Ground state of a quantum tree with three Dirichlet ends

The wires are AB, AD, BC, DE, DF, FG, FH, HI, HJ, HK, JL, AO, BO, JO of length 1. On each, the Hamiltonian is −d²/dx². At an end marked O, ψ = 0. At the vertices A to L, ψ is continuous and its outgoing slopes add up to zero. Bound the lowest level λ₁.

Bounds are rounded outwards (lower ones down, upper ones up), and the tabulated energies are rounded up. Gaps come from the printed bounds.

The total length is 14, and cutting BC, DE, FG, HI, HK or JL would isolate a part from O, so rearrangement onto an interval with one free end gives λ₁ ≥ π²/784 ≥ 0.0125.

The torsion function w solves −w″ = 1. Its vertex values, named after the vertices, obey Σ(own − neighbour's)/ℓ = Σℓ/2, summed over a vertex's wires, of lengths ℓ:

6A − 2B − 2D = 3
−2A + 6B − 2C = 3
−2B + 2C = 1
−2A + 6D − 2E − 2F = 3
−2D + 2E = 1
−2D + 6F − 2G − 2H = 3
−2F + 2G = 1
−F + 4H − I − J − K = 2
−2H + 2I = 1
−2H + 6J − 2L = 3
−2H + 2K = 1
−2J + 2L = 1

So (A, B, C, D, E, F, G, H, I, J, K, L) = (138, 103, 120, 260, 277, 314, 331, 300, 317, 184, 317, 201)/34.

wire | ℓ | w, with x from the first end | maximum | ∫w | ∫w²
AB | 1 | 69/17 − 9x/17 − x²/2 | 69/17 at A | 3.627 | 13.25
AD | 1 | 69/17 + 139x/34 − x²/2 | 130/17 at D | 5.936 | 36.31
BC | 1 | 103/34 + x − x²/2 | 60/17 at C | 3.363 | 11.33
DE | 1 | 130/17 + x − x²/2 | 277/34 at E | 7.980 | 63.71
DF | 1 | 130/17 + 71x/34 − x²/2 | 157/17 at F | 8.525 | 72.88
FG | 1 | 157/17 + x − x²/2 | 331/34 at G | 9.569 | 91.58
FH | 1 | 157/17 + 3x/34 − x²/2 | 9.239 at x = 3/34 | 9.113 | 83.06
HI | 1 | 150/17 + x − x²/2 | 317/34 at I | 9.157 | 83.87
HJ | 1 | 150/17 − 99x/34 − x²/2 | 150/17 at H | 7.201 | 52.83
HK | 1 | 150/17 + x − x²/2 | 317/34 at K | 9.157 | 83.87
JL | 1 | 92/17 + x − x²/2 | 201/34 at L | 5.745 | 33.03
AO | 1 | 69/17 − 121x/34 − x²/2 | 69/17 at A | 2.113 | 5.84
BO | 1 | 103/34 − 43x/17 − x²/2 | 103/34 at B | 1.598 | 3.32
JO | 1 | 92/17 − 167x/34 − x²/2 | 92/17 at J | 2.789 | 10.22

For a positive function, the least value of −w″/w is a lower bound (Barta), so λ₁ ≥ 1/max w ≥ 0.1027. As a trial state, w gives λ₁ ≤ ∫w/∫w² ≈ 85.87/645.1, at most 0.1332.

A bound on λ₂ comes from the trace of the Green function. Between vertices it is the inverse R of the conductance matrix, and 17R has the lower triangle

A: 10
B: 5 11
C: 5 11 28
D: 8 4 4 20
E: 8 4 4 20 37
F: 6 3 3 15 15 24
G: 6 3 3 15 15 24 41
H: 4 2 2 10 10 16 16 22
I: 4 2 2 10 10 16 16 22 39
J: 2 1 1 5 5 8 8 11 11 14
K: 4 2 2 10 10 16 16 22 22 11 39
L: 2 1 1 5 5 8 8 11 11 14 11 31

Setting ψ = 0 at all vertices lowers no level, and reduces Σ1/λₙ by T = Σℓ(Rᵤᵤ + Rᵤᵥ + Rᵥᵥ)/3 = (26 + 38 + 50 + 77 + 59 + 89 + 62 + 83 + 47 + 83 + 59 + 10 + 11 + 14)/51 = 236/17. It leaves the lowest levels π² and π². So 1/λ₁ ≤ T + 1/π², or λ₁ ≥ 0.07151, and 1/λ₂ ≤ T + 2/π² − 1/0.1332, or λ₂ ≥ 0.152.

With more digits, the energy of w is 85.873/645.09 ≈ 0.13312, and its variance is 14/645.09 − 0.13312² ≈ 0.00398. Temple's bound is 0.13312 − 0.00398/(0.152 − 0.13312), which leaves nothing. Each further step solves −v″ = w and replaces w by v. The table gives its energy and variance, and Temple's bound both with λ₂ ≥ 0.152 and with λ₂ ≥ 0.466, which an exact count of levels proves.

step | upper | variance | lower, with 0.152 | with 0.466 | smaller gap/upper | time so far
1 | 0.13312 | 0.00398 | no bound | 0.1211 | 9.0% | <1 ms
2 | 0.129112 | 8.0×10⁻⁵ | 0.12561 | 0.12887 | 0.19% | 2 ms
3 | 0.128958 | 3.55×10⁻⁶ | 0.128803 | 0.128947 | 0.0085% | 4 ms
4 | 0.12894995 | 2.03×10⁻⁷ | 0.12894114 | 0.12894934 | 0.00047% | 6 ms